Smearing bounds for an electron gas in three bands

Point charges Z fill space on a rigid background of charge density −3/(4πr_s³), with Coulomb forces, in Hartree units. We bound the ground-state energy per particle, ε, at r_s = 0.6, 2, 10 and 30.

Species | Fixed share | Z | Principal masses | Statistics
A | 0.2 | 1 | 1 | Fermi, eight flavours
B | 0.1 | 1 | 2, 2, 4 | Fermi, twelve flavours
C | 0.7 | 1 | 3 | Fermi, four flavours

Bounds are rounded outwards (lower ones down, upper ones up) unless marked ≈, and each species' trial energy is rounded up. Gaps come from the printed numbers.

Following Lieb and Narnhofer, smear each charge over a radius R, with a share Q(y) of it within yR. By Newton's theorem that lowers the repulsion, and with the self-energies Z²α/R added the electrostatic energy is positive. Here α = (1 + ∫₀¹Q²/y² dy)/2. The background costs ZβR²/(2r_s³) more, with β = ∫₀¹y² dQ. The best R = r_s∛(Zα/β) bounds the potential energy by −cZ^(5/3)/r_s, where c = (3/2)∛(α²β).

(a) The density ∝ y(1 + 5y³)(1 − y³) has Q = (7/9)y⁴ + (16/9)y⁷ − (14/9)y¹⁰, so Q²/y² = (49/81)y⁶ + (224/81)y⁹ + (20/27)y¹² − (448/81)y¹⁵ + (196/81)y¹⁸. Then 2α = 1 + 7/81 + 112/405 + 20/351 − 28/81 + 196/1539 = 1484/1235, and β = 14/27 + 112/81 − 35/27 = 49/81. So ∛(α/β) = 0.9977 and c ≤ 0.9033.

(b) The density ∝ (1 + 3y)(1 − y)²/y has Q = (30/11)y² + (20/11)y³ − (75/11)y⁴ + (36/11)y⁵, so Q²/y² = (900/121)y² + (1200/121)y³ − (4100/121)y⁴ − (840/121)y⁵ + (7065/121)y⁶ − (5400/121)y⁷ + (1296/121)y⁸. Then 2α = 1 + 300/121 + 300/121 − 820/121 − 140/121 + 7065/847 − 675/121 + 144/121 = 1675/847, and β = 15/11 + 12/11 − 50/11 + 180/77 = 19/77. So ∛(α/β) = 1.588 and c ≤ 0.9338.

(c) The density ∝ y³(1 + 3y)(1 − y)² has Q = (28/3)y⁶ + 8y⁷ − 35y⁸ + (56/3)y⁹, so Q²/y² = (784/9)y¹⁰ + (448/3)y¹¹ − (1768/3)y¹² − (1904/9)y¹³ + (4571/3)y¹⁴ − (3920/3)y¹⁵ + (3136/9)y¹⁶. Then 2α = 1 + 784/99 + 112/9 − 136/3 − 136/9 + 4571/45 − 245/3 + 3136/153 = 11167/8415, and β = 7 + 56/9 − 28 + 168/11 = 49/99. So ∛(α/β) = 1.103 and c ≤ 0.9027.

The uniform ball has α = β = 3/5 and c = 9/10, the best of these. Ideal Fermi seas, with the masses' geometric mean, bound the kinetic energy by (0.2 × 0.14996 + 0.1 × 0.028611 + 0.7 × 0.18292)/r_s² ≈ 0.16090/r_s². From above, fermions take the best of a Fermi sea, a polarized one and a polarized determinant of Gaussians on a bcc lattice. The species are either mixed but independent, or apart in neutral domains, and the table has each one's energy per particle.

r_s | 0.6 | 2 | 10 | 30
ε ≥, (a) | −1.059 | −0.4115 | −0.08873 | −0.02994
ε ≥, (b) | −1.110 | −0.4267 | −0.09178 | −0.03095
ε ≥, (c) | −1.058 | −0.4112 | −0.08867 | −0.02992
ε ≥, uniform balls | −1.054 | −0.4098 | −0.08840 | −0.02983
A mixed | 0.136 (sea) | −0.0469 (sea) | −0.03128 (crystal) | −0.01336 (crystal)
B mixed | −0.113 (sea) | −0.1005 (crystal) | −0.03186 (crystal) | −0.01199 (crystal)
C mixed | −0.030 (sea) | −0.1410 (polarized) | −0.05664 (crystal) | −0.02209 (crystal)
ε ≤, mixed | −0.005 | −0.1181 | −0.04909 | −0.01933
A apart | 0.738 (sea) | −0.0346 (sea) | −0.04255 (crystal) | −0.02074 (crystal)
B apart | −0.046 (sea) | −0.1115 (polarized) | −0.05903 (crystal) | −0.02396 (crystal)
C apart | 0.039 (sea) | −0.1424 (polarized) | −0.06223 (crystal) | −0.02459 (crystal)
ε ≤, apart | 0.171 | −0.1177 | −0.05797 | −0.02375
best gap/(0.9/r_s) | 70% | 65% | 34% | 20%